BHe⁵⁺ at a bond length of 0.25: a two-sided bound from Temple's inequality, with a James–Coolidge function

Electrons 1 and 2 move around two fixed nuclei on the z axis: A, of charge 5, at z = −0.125, and B, of charge 2, at z = 0.125. The boron nucleus is A, not B. Electron 1's distances from them are a₁ and b₁, electron 2's are a₂ and b₂, u is the distance between the electrons, and ∇ acts on the coordinates of both. E is the ground-state energy. In atomic units, without the constant Coulomb energy between A and B,
  H = −∇²/2 + V, with V = −5/a₁ − 5/a₂ − 2/b₁ − 2/b₂ + 1/u.
The task is to bound E from both sides, without a basis set. Proved bounds are rounded outwards at each step, starting from unrounded values, and the window comes from the printed bounds.

Use the prolate spheroidal coordinates λ₁ = (a₁ + b₁)/0.25 and μ₁ = (a₁ − b₁)/0.25, let p₁ = λ₁² − μ₁², and likewise for electron 2, so that V = 1/u − 56λ₁/p₁ − 56λ₂/p₂ + 24μ₁/p₁ + 24μ₂/p₂. The ground state is unique and positive, so it is a function of λ₁, μ₁, λ₂, μ₂ and u that is symmetric in 1 and 2. With Δ = ∇²,
  |∇λ₁|² = 64(λ₁² − 1)/p₁, |∇μ₁|² = 64(1 − μ₁²)/p₁, |∇u|² = 2, Δλ₁ = 128λ₁/p₁, Δμ₁ = −128μ₁/p₁, Δu = 4/u,
  ∇λ₁·∇u = (λ₁(p₁ − λ₂² − μ₂² + 64u²) + 2λ₂μ₁μ₂)/(2up₁),
  ∇μ₁·∇u = −(μ₁(−p₁ − λ₂² − μ₂² + 64u²) + 2λ₁λ₂μ₂)/(2up₁),
and likewise with 1 and 2 exchanged. The other products of gradients are 0.

Let E₁ be the next level among states of this form. On these states (H − E)(H − E₁) ≥ 0, as no level lies between. For a trial state with mean ⟨H⟩ < E₁ and variance σ² = ⟨H²⟩ − ⟨H⟩², that gives
  ⟨H⟩ − σ²/(E₁ − ⟨H⟩) ≤ E ≤ ⟨H⟩ (Temple's inequality).
E₁ may be replaced by a proved lower bound that is still above ⟨H⟩, but not by a variational estimate, which is too high. So first bound E₁ from below.

Leaving out the repulsion can only lower each level, and leaves sums of two orbital energies. The two orbitals have opposite angular momenta about the axis, and a larger angular momentum costs more. The lowest such state of this form is 1σ², and every other is at least as high as 1σ2σ or 1π².

To bound the orbital energies from below, let T = (k² − ∇²)/2 for one electron, and let −U be its attraction to the nuclei. By the Birman–Schwinger principle, it has as many levels below −k²/2 as kT⁻¹U has eigenvalues above k. For one nucleus of charge Z, that operator's eigenvalues are Z/n, and its eigenfunctions are the Sturmians of shell n, which are hydrogen-like orbitals that all have the exponent k. Keep the shells n ≤ N on each nucleus, and raise its other eigenvalues to Z/(N + 1). The result is the constant 7/(N + 1) plus an operator of finite rank, whose eigenvalues come from the Sturmians' overlaps, such as (1 + kR) exp(−kR) for two 1s Sturmians a distance R apart. Solving for k, separately for each parity in x and y, gives these lower bounds:
  orbital | N = 1 | N = 2 | N = 3
  1σ | −20.31 | −19.88 | −19.77
  2σ | −7.41 | −6.72 | −6.64
  1π | −6.13 | −5.95 | −5.93
Those for N = 3 were verified in interval arithmetic. They give −26.41 for 1σ2σ and −11.86 for 1π², which proves E₁ ≥ −26.41.

Now take ψ = P exp(−S), with P a polynomial and S = α(λ₁ + λ₂) + β(μ₁ + μ₂). Then
  Hψ = (WP + ∇S·∇P − ΔP/2) exp(−S), with W = V + ΔS/2 − |∇S|²/2.
If every term of P has a factor 1 + u/2 or u², the pole 1/u cancels. The variance is the mean square of Hψ/ψ − ⟨H⟩, the deviation of the local energy. The tables of regions show where that is large, but do not steer the search. Each round screens the unused terms in a fixed list of 46, with rough integrals and exponents. It shortlists the three that look best and, at random, up to three that look poorer, optimizes these more accurately, and keeps whichever gives the least σ². From round 4 on, it also keeps the runner-up, not counting near-ties, if that cuts σ² by a further 12% or so. For each state that is kept, P is optimized again after S is rounded. These rounds are only computed, and the last state is then treated rigorously.

Start with S = 0.75(λ₁ + λ₂) + 0.45(μ₁ + μ₂) and P = 1 + u/2.
Then ⟨H⟩ ≈ −35.88 and σ² ≈ 10. Temple's correction is about 10/9.5 ≈ 1.1.

Round 1. Of five regions, which may overlap, these have the largest shares of the variance:
  region | probability | share of σ² | mean deviation there
  u < 0.2 | 13% | 22% | −0.4
  an electron within 0.1 of a nucleus | 21% | 72% | −1
  μ₁μ₂ < −0.4 | 9% | 25% | −3
With the parameters that minimize σ² for each shortlisted term:
  term | its coefficient | ⟨H⟩ | σ²
  u⁴(μ₁ + μ₂) | no gain (meaning under about 1%)
  (1 + u/2)(λ₁ + λ₂) | no gain
  (1 + u/2)(λ₁μ₂² + λ₂μ₁²) | 0.022 | −35.93 | 3.36
  u³(μ₁²μ₂ + μ₁μ₂²) | no gain
  (1 + u/2)(λ₁μ₁² + λ₂μ₂²) | 0.056 | −35.91 | 3.37
  (1 + u/2)(μ₁² + μ₂²) | 0.073 | −35.94 | 1.37
Keep (1 + u/2)(μ₁² + μ₂²). Rounded, S = 0.74(λ₁ + λ₂) + 0.39(μ₁ + μ₂) and P = (1 + u/2)(1 + 0.07(μ₁² + μ₂²)).
Then ⟨H⟩ ≈ −35.94 and σ² ≈ 1.4. Temple's correction is about 1.4/9.5 ≈ 0.15.

Round 2. Of five regions, which may overlap, these have the largest shares of the variance:
  region | probability | share of σ² | mean deviation there
  u < 0.2 | 12% | 29% | −1.3
  an electron within 0.1 of a nucleus | 21% | 32% | −0.3
  μ₁μ₂ > 0.4 | 14% | 23% | −0.9
With the parameters that minimize σ² for each shortlisted term:
  term | its coefficient | ⟨H⟩ | σ²
  μ₁μ₂(1 + u/2) | 0.015 | −35.942 | 1.31
  u² | −0.31 | −35.959 | 0.470
  u²(μ₁ + μ₂) | 0.084 | −35.942 | 1.23
  u³ | −0.24 | −35.952 | 0.954
  u³(μ₁³ + μ₂³) | 0.045 | −35.941 | 1.31
  u²(λ₁ + λ₂) | −0.030 | −35.952 | 0.909
Keep u². Rounded, S = 0.73(λ₁ + λ₂) + 0.39(μ₁ + μ₂) and P = (1 + u/2)(1 + 0.075(μ₁² + μ₂²)) − 0.3u².
Then ⟨H⟩ ≈ −35.959 and σ² ≈ 0.47. Temple's correction is about 0.47/9.5 ≈ 0.049.

Round 3. Of five regions, which may overlap, these have the largest shares of the variance:
  region | probability | share of σ² | mean deviation there
  u < 0.2 | 13% | 26% | −0.4
  an electron within 0.1 of a nucleus | 21% | 50% | −0.2
  μ₁μ₂ > 0.4 | 15% | 20% | within ±0.05
With the parameters that minimize σ² for each shortlisted term:
  term | its coefficient | ⟨H⟩ | σ²
  u²(μ₁³ + μ₂³) | 0.033 | −35.959 | 0.396
  u³(λ₁μ₂ + λ₂μ₁) | no gain
  (1 + u/2)(μ₁³ + μ₂³) | 0.0087 | −35.958 | 0.348
  (1 + u/2)(μ₁²μ₂ + μ₁μ₂²) | −0.0044 | −35.959 | 0.452
  (1 + u/2)(λ₁μ₂ + λ₂μ₁) | −0.0016 | −35.959 | 0.462
  u³ | 0.18 | −35.960 | 0.387
Keep (1 + u/2)(μ₁³ + μ₂³). Rounded, S = 0.73(λ₁ + λ₂) + 0.4(μ₁ + μ₂) and P = (1 + u/2)(1 + 0.08(μ₁² + μ₂²) + 0.009(μ₁³ + μ₂³)) − 0.3u².
Then ⟨H⟩ ≈ −35.959 and σ² ≈ 0.36. Temple's correction is about 0.36/9.5 ≈ 0.038.

Round 4. Of five regions, which may overlap, these have the largest shares of the variance:
  region | probability | share of σ² | mean deviation there
  u < 0.2 | 13% | 30% | −0.4
  an electron within 0.1 of a nucleus | 21% | 41% | within ±0.05
  μ₁μ₂ > 0.4 | 15% | 28% | 0.2
With the parameters that minimize σ² for each shortlisted term:
  term | its coefficient | ⟨H⟩ | σ²
  u³(λ₁ + λ₂) | 0.010 | −35.959 | 0.300
  u⁴ | 0.087 | −35.960 | 0.296
  u³ | 0.18 | −35.960 | 0.271
  u³(μ₁ + μ₂) | no gain
  u⁴(μ₁ + μ₂) | no gain
Keep u³. Rounded, S = 0.73(λ₁ + λ₂) + 0.4(μ₁ + μ₂) and P = (1 + u/2)(1 + 0.078(μ₁² + μ₂²) + 0.009(μ₁³ + μ₂³)) − 0.44u² + 0.17u³.
Then ⟨H⟩ ≈ −35.960 and σ² ≈ 0.28. Temple's correction is about 0.28/9.6 ≈ 0.029.

Round 5. Of five regions, which may overlap, these have the largest shares of the variance:
  region | probability | share of σ² | mean deviation there
  u < 0.2 | 13% | 26% | within ±0.05
  an electron within 0.1 of a nucleus | 21% | 47% | within ±0.05
  μ₁μ₂ > 0.4 | 15% | 30% | 0.2
With the parameters that minimize σ² for each shortlisted term:
  term | its coefficient | ⟨H⟩ | σ²
  u²(λ₁μ₂ + λ₂μ₁) | no gain
  (1 + u/2)(λ₁μ₁ + λ₂μ₂) | 0.0071 | −35.961 | 0.236
  (1 + u/2)(λ₁²λ₂ + λ₁λ₂²) | −0.00020 | −35.961 | 0.248
  u³(λ₁ + λ₂) | −0.011 | −35.960 | 0.263
  u²(λ₁ + λ₂) | no gain
  u²(μ₁² + μ₂²) | −0.025 | −35.960 | 0.250
Keep (1 + u/2)(λ₁μ₁ + λ₂μ₂). Rounded, S = 0.726(λ₁ + λ₂) + 0.403(μ₁ + μ₂) and P = (1 + u/2)(1 + 0.08(μ₁² + μ₂²) + 0.01(μ₁³ + μ₂³) + 0.007(λ₁μ₁ + λ₂μ₂)) − 0.46u² + 0.2u³.
Then ⟨H⟩ ≈ −35.961 and σ² ≈ 0.24. Temple's correction is about 0.24/9.6 ≈ 0.025.

Round 6. With the parameters that minimize σ² for each shortlisted term:
  term | its coefficient | ⟨H⟩ | σ²
  (1 + u/2)(λ₁²λ₂ + λ₁λ₂²) | −0.00020 | −35.962 | 0.215
  (1 + u/2)(λ₁ + λ₂) | 0.082 | −35.962 | 0.194
  u²(λ₁μ₂² + λ₂μ₁²) | −0.0039 | −35.961 | 0.219
  u²(μ₁² + μ₂²) | −0.025 | −35.961 | 0.215
The table's best two together give σ² ≈ 0.169.
Keep (1 + u/2)(λ₁ + λ₂) and (1 + u/2)(λ₁²λ₂ + λ₁λ₂²). Rounded, S = 0.765(λ₁ + λ₂) + 0.403(μ₁ + μ₂) and P = (1 + u/2)(1 + 0.095(μ₁² + μ₂²) + 0.012(μ₁³ + μ₂³) + 0.009(λ₁μ₁ + λ₂μ₂) + 0.055(λ₁ + λ₂) − 0.0004(λ₁²λ₂ + λ₁λ₂²)) − 0.6u² + 0.27u³.
Then ⟨H⟩ ≈ −35.962 and σ² ≈ 0.17. Temple's correction is about 0.17/9.6 ≈ 0.018.

Round 7. Of five regions, which may overlap, these have the largest shares of the variance:
  region | probability | share of σ² | mean deviation there
  u < 0.2 | 13% | 29% | −0.1
  an electron within 0.1 of a nucleus | 21% | 55% | −0.1
  μ₁μ₂ > 0.4 | 15% | 37% | within ±0.05
With the parameters that minimize σ² for each shortlisted term:
  term | its coefficient | ⟨H⟩ | σ²
  u²(λ₁μ₁² + λ₂μ₂²) | no gain
  (1 + u/2)(λ₁λ₂μ₁ + λ₁λ₂μ₂) | −0.0018 | −35.963 | 0.153
  u³(μ₁²μ₂ + μ₁μ₂²) | no gain
  (1 + u/2)(λ₁μ₂ + λ₂μ₁) | −0.0026 | −35.963 | 0.159
  (1 + u/2)(μ₁ + μ₂) | 0.073 | −35.963 | 0.146
  μ₁μ₂(1 + u/2) | −0.0074 | −35.962 | 0.158
Keep (1 + u/2)(μ₁ + μ₂). Rounded, S = 0.78(λ₁ + λ₂) + 0.47(μ₁ + μ₂) and P = (1 + u/2)(1 + 0.103(μ₁² + μ₂²) + 0.017(μ₁³ + μ₂³) + 0.012(λ₁μ₁ + λ₂μ₂) + 0.075(λ₁ + λ₂) − 0.0003(λ₁²λ₂ + λ₁λ₂²) + 0.08(μ₁ + μ₂)) − 0.64u² + 0.3u³.
Then ⟨H⟩ ≈ −35.963 and σ² ≈ 0.15. Temple's correction is about 0.15/9.6 ≈ 0.016.

Round 8. With the parameters that minimize σ² for each shortlisted term:
  term | its coefficient | ⟨H⟩ | σ²
  u⁴ | −0.16 | −35.963 | 0.139
  u³(λ₁μ₁ + λ₂μ₂) | −0.0071 | −35.963 | 0.143
Two more, within 2% of the best, are left out of the table.
Keep u⁴. Rounded, S = 0.78(λ₁ + λ₂) + 0.47(μ₁ + μ₂) and P = (1 + u/2)(1 + 0.102(μ₁² + μ₂²) + 0.017(μ₁³ + μ₂³) + 0.01(λ₁μ₁ + λ₂μ₂) + 0.074(λ₁ + λ₂) − 0.0003(λ₁²λ₂ + λ₁λ₂²) + 0.08(μ₁ + μ₂)) − 0.7u² + 0.5u³ − 0.16u⁴.
Then ⟨H⟩ ≈ −35.963 and σ² ≈ 0.14. Temple's correction is about 0.14/9.6 ≈ 0.015.

Round 9. Of five regions, which may overlap, these have the largest shares of the variance:
  region | probability | share of σ² | mean deviation there
  u < 0.2 | 13% | 29% | within ±0.05
  an electron within 0.1 of a nucleus | 21% | 57% | within ±0.05
  μ₁μ₂ > 0.4 | 15% | 42% | 0.1
With the parameters that minimize σ² for each shortlisted term:
  term | its coefficient | ⟨H⟩ | σ²
  u²(μ₁²μ₂ + μ₁μ₂²) | 0.019 | −35.963 | 0.135
  u²(λ₁ + λ₂) | 0.023 | −35.963 | 0.132
  λ₁λ₂u² | 0.0073 | −35.963 | 0.128
  (1 + u/2)(λ₁³ + λ₂³) | 0.000096 | −35.963 | 0.136
  (1 + u/2)(μ₁²μ₂ + μ₁μ₂²) | 0.0031 | −35.963 | 0.132
  (1 + u/2)(λ₁μ₁μ₂ + λ₂μ₁μ₂) | −0.0013 | −35.963 | 0.135
Keep λ₁λ₂u². Rounded, S = 0.77(λ₁ + λ₂) + 0.47(μ₁ + μ₂) and P = (1 + u/2)(1 + 0.1(μ₁² + μ₂²) + 0.017(μ₁³ + μ₂³) + 0.01(λ₁μ₁ + λ₂μ₂) + 0.062(λ₁ + λ₂) − 0.0006(λ₁²λ₂ + λ₁λ₂²) + 0.08(μ₁ + μ₂)) − 0.7u² + 0.5u³ − 0.23u⁴ + 0.007λ₁λ₂u².
Then ⟨H⟩ ≈ −35.963 and σ² ≈ 0.13. Temple's correction is about 0.13/9.6 ≈ 0.014.

Round 10. With the parameters that minimize σ² for each shortlisted term:
  term | its coefficient | ⟨H⟩ | σ²
  u²(μ₁² + μ₂²) | no gain
  μ₁μ₂(1 + u/2) | −0.0080 | −35.963 | 0.118
  (1 + u/2)(λ₁²μ₂ + λ₂²μ₁) | no gain
Two more, within 2% of the best, are left out of the table.
Keep μ₁μ₂(1 + u/2). Rounded, S = 0.77(λ₁ + λ₂) + 0.45(μ₁ + μ₂) and P = (1 + u/2)(1 + 0.1(μ₁² + μ₂²) + 0.015(μ₁³ + μ₂³) + 0.01(λ₁μ₁ + λ₂μ₂) + 0.065(λ₁ + λ₂) − 0.0007(λ₁²λ₂ + λ₁λ₂²) + 0.054(μ₁ + μ₂) − 0.008μ₁μ₂) − 0.77u² + 0.56u³ − 0.26u⁴ + 0.009λ₁λ₂u².
Then ⟨H⟩ ≈ −35.963 and σ² ≈ 0.12. Temple's correction is about 0.12/9.6 ≈ 0.013.
One more round still finds a gain, but only 10 rounds were planned, so stop here.

For the last state kept, Neumann's expansion of 1/u reduces the integrals to one dimension, where they were enclosed in interval arithmetic. One term of (Hψ)² has a factor 1/u², which that expansion can't treat. It is the square of a vector's component along the line between the electrons, and where they are close it was bounded by the whole vector's square, which adds a little to the variance. The result is ⟨H⟩ ≈ −35.96264 and σ² ≤ 0.123. Temple's correction is at most 0.123/9.55 ≤ 0.0129, which proves −35.9756 ≤ E ≤ −35.9626, a window of 0.013.